Six particles of charge −1 and one of charge 3 in a parabolic dot, at coupling 0.071

In the 3D continuum and in oscillator units, H = Σ (pᵢ² + rᵢ²)/2 + 0.071Σ qᵢqⱼ/rᵢⱼ, with each pair counted once, q = −1 for six particles and q = 3 for one, and no exchange symmetry imposed. Bound the lowest energy E.

Final and intermediate bounds are rounded outwards (lower ones down, upper ones up). Gaps come from the printed numbers.

1. Hall and Post's identity. Σ pᵢ² = ((Σ pᵢ)² + Σ (pᵢ − pⱼ)²)/7, and the same holds for positions. A pair has r = rᵢⱼ, −i∇ = (pᵢ − pⱼ)/2 and g = (7/2)qᵢqⱼ times the coupling. H is the centre of mass, at 3/2, plus 2/7 of a sum over pairs of h = −∇² + r²/4 + g/r, with g = 0.2485 for 15 −− pairs and −0.7455 for six +− pairs. Replacing each h by its lowest level bounds E from below. That is an s level, so only s levels count here. At g = 0 the first two are 3/2 and 7/2. In the first, ⟨1/r⟩ = √(2/π), which is between 0.79788 and 0.79789, ⟨r⟩ is twice that, and 1/r has the variance 1 − 2/π < 0.3634.

2. Shared kinetic energy and Bazley. An attraction can take a share t of the kinetic energy, which makes a hydrogen atom at −g²/(4t) and leaves an oscillator scaled by √(1 − t). By Cauchy–Schwarz, a repulsion lifts the lowest level by at least g/⟨r⟩, up to the next s level (Bazley).
g = 0.2485: h ≥ 1.5 + min(0.2485/(2·0.79789), 2) ≥ 1.65572
g = −0.7455: h ≥ 1.5·√0.6 − 0.7455²/(4·0.4) ≥ 0.81453
So E ≥ 3/2 + (30/7)·1.65572 + (12/7)·0.81453 ≥ 9.9922.

3. Temple's inequality. In the ground state at g = 0, h has the mean 3/2 + g√(2/π) and the variance g²(1 − 2/π). If the mean is below the second s level, the lowest is at least mean − variance/(second − mean). A repulsion only raises levels, and for an attraction, Weyl's inequality bounds the second s level by the oscillator's second plus the atom's first.
g = 0.2485: the second s level is at least 3.5, and the mean is between 1.69827 and 1.69828, so h ≥ 1.69827 − 0.3634·0.2485²/(3.5 − 1.69828) ≥ 1.68581.
g = −0.7455: the second s level is at least 3.5·√0.74 − 0.7455²/(4·0.26) ≥ 2.476, and the mean is between 0.90517 and 0.90518, so h ≥ 0.90517 − 0.3634·0.7455²/(2.476 − 0.90518) ≥ 0.77659, and step 2's value stays.
So E ≥ 3/2 + (30/7)·1.68581 + (12/7)·0.81453 ≥ 10.1212.

4. A squeezed Gaussian. Any state's mean energy bounds E from above. Take the ground state without charges, and multiply the variance of each relative (Jacobi) mode by some u, which makes its energy 0.75(u + 1/u). A pair whose variance is multiplied by s has ⟨1/r⟩ = √(2/π)/√s. A like pair has its group's factor. The variance of a +− pair comes from each particle's offset from its group's centre, with the share (n − 1)/(2n) for a group of n, and the rest from the centres' separation. Take u = 1.02 for the five modes within the negative charges and 0.83 for the motion of one sign against the other. A +− pair's variance is then multiplied by (5/12)·1.02 + (7/12)·0.83 = 1091/1200.
The relative oscillators give 0.75·(5·(1.02 + 1/1.02) + 0.83 + 1/0.83) ≤ 9.02759, and the charges 0.071·√(2/π)·(15/√1.02 − 18/√(1091/1200)) ≤ −0.22804. So E ≤ 3/2 + 9.02759 − 0.22804 ≤ 10.2996.

Result: 10.1212 ≤ E ≤ 10.2996. Relative to the attraction in the free ground state, 6·0.213·√(2/π) ≈ 1.02, the gaps are 30.1% (shared kinetic energy and Bazley) and 17.5% (Temple). So the charges lower the energy from 21/2.

Second case. H = Σ (pᵢ² + rᵢ²)/2 + 0.095Σ qᵢqⱼ/rᵢⱼ, with each pair counted once, q = −1 for six particles and q = 3 for one, and no exchange symmetry imposed.

1. Hall and Post's identity. H is the centre of mass, at 3/2, plus 2/7 of a sum over pairs of h = −∇² + r²/4 + g/r, with g = 0.3325 for 15 −− pairs and −0.9975 for six +− pairs.

2. Shared kinetic energy and Bazley.
g = 0.3325: h ≥ 1.5 + min(0.3325/(2·0.79789), 2) ≥ 1.70836
g = −0.9975: h ≥ 1.5·√0.5 − 0.9975²/(4·0.5) ≥ 0.56315
So E ≥ 3/2 + (30/7)·1.70836 + (12/7)·0.56315 ≥ 9.7869.

3. Temple's inequality.
g = 0.3325: the second s level is at least 3.5, and the mean is between 1.76529 and 1.76530, so h ≥ 1.76529 − 0.3634·0.3325²/(3.5 − 1.76530) ≥ 1.74212.
g = −0.9975: the second s level is at least 3.5·√0.66 − 0.9975²/(4·0.34) ≥ 2.111, and the mean is between 0.70411 and 0.70412, so h ≥ 0.70411 − 0.3634·0.9975²/(2.111 − 0.70412) ≥ 0.44709, and step 2's value stays.
So E ≥ 3/2 + (30/7)·1.74212 + (12/7)·0.56315 ≥ 9.9316.

4. A squeezed Gaussian. Take u = 1.03 for the five modes within the negative charges and 0.78 for the motion of one sign against the other. A +− pair's variance is then multiplied by (5/12)·1.03 + (7/12)·0.78 = 1061/1200.
The relative oscillators give 0.75·(5·(1.03 + 1/1.03) + 0.78 + 1/0.78) ≤ 9.04982, and the charges 0.095·√(2/π)·(15/√1.03 − 18/√(1061/1200)) ≤ −0.33070. So E ≤ 3/2 + 9.04982 − 0.33070 ≤ 10.2192.

Result: 9.9316 ≤ E ≤ 10.2192. Relative to the attraction in the free ground state, 6·0.285·√(2/π) ≈ 1.36, the gaps are 31.8% (shared kinetic energy and Bazley) and 21.1% (Temple). So the charges lower the energy from 21/2.

Third case. H = Σ (pᵢ² + rᵢ²)/2 + 0.13Σ qᵢqⱼ/rᵢⱼ, with each pair counted once, q = −1 for six particles and q = 3 for one, and no exchange symmetry imposed.

1. Hall and Post's identity. H is the centre of mass, at 3/2, plus 2/7 of a sum over pairs of h = −∇² + r²/4 + g/r, with g = 0.455 for 15 −− pairs and −1.365 for six +− pairs.

2. Shared kinetic energy and Bazley.
g = 0.455: h ≥ 1.5 + min(0.455/(2·0.79789), 2) ≥ 1.7851
g = −1.365: h ≥ 1.5·√0.4 − 1.365²/(4·0.6) ≥ 0.1723
So E ≥ 3/2 + (30/7)·1.7851 + (12/7)·0.1723 ≥ 9.445.

3. Temple's inequality.
g = 0.455: the second s level is at least 3.5, and the mean is between 1.8630 and 1.8631, so h ≥ 1.8630 − 0.3634·0.455²/(3.5 − 1.8631) ≥ 1.8170.
g = −1.365: the second s level is at least 3.5·√0.55 − 1.365²/(4·0.45) ≥ 1.560, and the mean is between 0.4108 and 0.4109, so h ≥ 0.4108 − 0.3634·1.365²/(1.560 − 0.4109) ≥ −0.1785, and step 2's value stays.
So E ≥ 3/2 + (30/7)·1.8170 + (12/7)·0.1723 ≥ 9.582.

4. A squeezed Gaussian. Take u = 1.03 for the five modes within the negative charges and 0.7 for the motion of one sign against the other. A +− pair's variance is then multiplied by (5/12)·1.03 + (7/12)·0.7 = 0.8375.
The relative oscillators give 0.75·(5·(1.03 + 1/1.03) + 0.7 + 1/0.7) ≤ 9.0998, and the charges 0.13·√(2/π)·(15/√1.03 − 18/√0.8375) ≤ −0.5071. So E ≤ 3/2 + 9.0998 − 0.5071 ≤ 10.093.

Result: 9.582 ≤ E ≤ 10.093. Relative to the attraction in the free ground state, 6·0.39·√(2/π) ≈ 1.87, the gaps are 34.7% (shared kinetic energy and Bazley) and 27.3% (Temple). So the charges lower the energy from 21/2.